Completing the square for He₂H₇¹⁰⁺ as a centred hexagonal bipyramid

Nucleus 1 (charge 1) is at (0,0,0); nuclei 2–7 (charge 1) are at height z = 0, 1 from the z axis, at azimuths 0°, 60°, …, 300°; nucleus 8 (charge 2) is at (0,0,0.6); nucleus 9 (charge 2) is at (0,0,−0.6). They are held fixed. An electron in ℝ³, at distances r₁, …, r₉ from them, has H = −½Δ − 1/r₁ − … − 1/r₇ − 2/r₈ − 2/r₉ in atomic units. We bound its ground energy E from below by an inequality that holds point by point.

Bounds are rounded outwards (lower ones down, upper ones up). Gaps, and the percentages of them closed, come from the printed numbers.

For any real vector field F, ‖∇ψ + Fψ‖² ≥ 0 shows that E is at least the infimum of W = V + ½div F − ½|F|², V being H's potential. With unit vectors uᵢ pointing away from the nuclei, div uᵢ = 2/rᵢ. So F = u₁ + u₂ + u₃ + u₄ + u₅ + u₆ + u₇ + 2u₈ + 2u₉ cancels V exactly, but reaches |F| = 11 far away and proves only E ≥ −60.5.

The point group D₆h makes the sites within {2–7} and {8,9} equivalent. The distances are
site | to 1 | to 2–7 | to 8,9
1 | – | 1 (×6) | 0.6 (×2)
2 | 1 | 1 (×2), 1.73 (×2), 2 | 1.17 (×2)
8 | 0.6 | 1.17 (×6) | 1.2

Keep those cusps but let F = Σ fᵢuᵢ weaken with tᵢ = rᵢ/(rᵢ + 1). Then V + ½div F = Σ [(fᵢ − Zᵢ)/rᵢ + ½uᵢ·∇fᵢ], Zᵢ being the charges. Tuning the coefficients, and then searching among round ones nearby, gives
f₁ = 1 − 1.4t₁ + 0.5t₁² − 1.1t₁(t₂+t₃+t₄+t₅+t₆+t₇) + 3.5t₁(t₈+t₉),
f₂ = 1 − 2.9t₂ − 2.8t₂² − 2.4t₂t₁ + 0.5t₂(t₃+t₇) + 1.6t₂(t₄+t₆) + 1.2t₂t₅ − 0.1t₂(t₈+t₉),
f₈ = 2 − t₈ + 0.7t₈² + 2.3t₈t₁ − 0.1t₈(t₂+t₃+t₄+t₅+t₆+t₇) + 4.4t₈t₉,
and the others by symmetry. Far away every t is 1, so Σ fᵢ = 0.5 + 6×(−1.9) + 2×7.8 = 4.7 and W = −11.045. At some nearer points, in floating point, with W from the two rounded columns before it:
point | all tᵢ | all fᵢ | V + ½div F | ½F² | W
midway 1–8 | 0.23 0.51 0.51 0.51 0.51 0.51 0.51 0.23 0.47 | 0.49 −0.12 −0.12 −0.12 −0.12 −0.12 −0.12 2.34 2.27 | −11.308 | 0.023 | −11.331
midway 1–2 | 0.33 0.33 0.46 0.57 0.60 0.57 0.46 0.44 0.44 | 0.51 0.43 −0.04 −0.62 −0.81 −0.62 −0.04 2.75 2.75 | −9.748 | 1.714 | −11.462
midway 2–3 | 0.46 0.33 0.33 0.57 0.64 0.64 0.57 0.51 0.51 | 0.55 0.37 0.37 −0.70 −1.23 −1.23 −0.70 3.22 3.22 | −8.150 | 3.286 | −11.436
midway 2–8 | 0.37 0.37 0.48 0.58 0.60 0.58 0.48 0.37 0.51 | 0.43 0.32 −0.11 −0.64 −0.82 −0.64 −0.11 2.75 2.77 | −9.203 | 2.466 | −11.669
midway 2–4 | 0.33 0.46 0.33 0.46 0.57 0.60 0.57 0.44 0.44 | 0.51 −0.04 0.43 −0.04 −0.62 −0.81 −0.62 2.75 2.75 | −9.748 | 1.714 | −11.462
At a nucleus W stays finite, but can depend on the direction of approach: −11.34 at 1, −10.14 ± 1.13 at 2 and −11.79 ± 0.01 at 8. The lowest value that a search finds is −11.834, at the distances 0.26, 1.0, 1.2, 1.2, 1.0, 0.78, 0.78, 0.66, 0.65 from the nuclei. Points prove nothing between them, so interval arithmetic covers space, up to symmetry, with about 80000 boxes, and proves W ≥ −11.84 in all of them and beyond. Hence E ≥ −11.84.

W is concave in the coefficients, so tuning them is a convex problem. The proved floors below come from unrounded coefficients, tuned with a penalty on their size and a margin far away to spare boxes; the last column is the optimum without those, on sample points and uncertified. If ten million boxes give no proof, the penalty is raised, and the table counts only the last try. Gaps are measured from the top of −11.6112 ≤ E ≤ −11.6081, which 20 Sturmian shells give in 2.8 s.
terms in fᵢ | coefficients | E ≥ | gap/(−E) | boxes | time | optimum
tᵢ | 3 | −14.4 | 24% | 2000 | 0.5 s | −14.3
up to tᵢ² | 6 | −13.2 | 14% | 200000 | 0.7 s | −13.1
up to tᵢ⁴ | 12 | −12.36 | 6.5% | 70000 | 0.7 s | −12.16
up to tᵢ², tᵢtⱼ | 16 | −11.72 | 0.96% | 4000000 | 34 s | −11.68
up to tᵢ³, tᵢtⱼ | 19 | −11.69 | 0.71% | 1000000 | 12 s | −11.638
up to tᵢ⁴, tᵢtⱼ, tᵢ²tⱼ, tᵢtⱼ² | 42 | −11.644 | 0.31% | 6000000 | 55 s | −11.613

From the optimum −13.1, two more powers of tᵢ close 63% of the gap, and the products tᵢtⱼ instead close 95%. Leaving out one product and its symmetric partners lowers the optimum −11.68 to −11.73 for t₁t₂ (1 apart), but widens the fourth row's optimal gap by under a fifth for t₁t₈ (0.6 apart), t₂t₃ (1 apart), t₂t₄ (1.73 apart), t₂t₅ (2 apart), t₂t₈ (1.17 apart) or t₈t₉ (1.2 apart).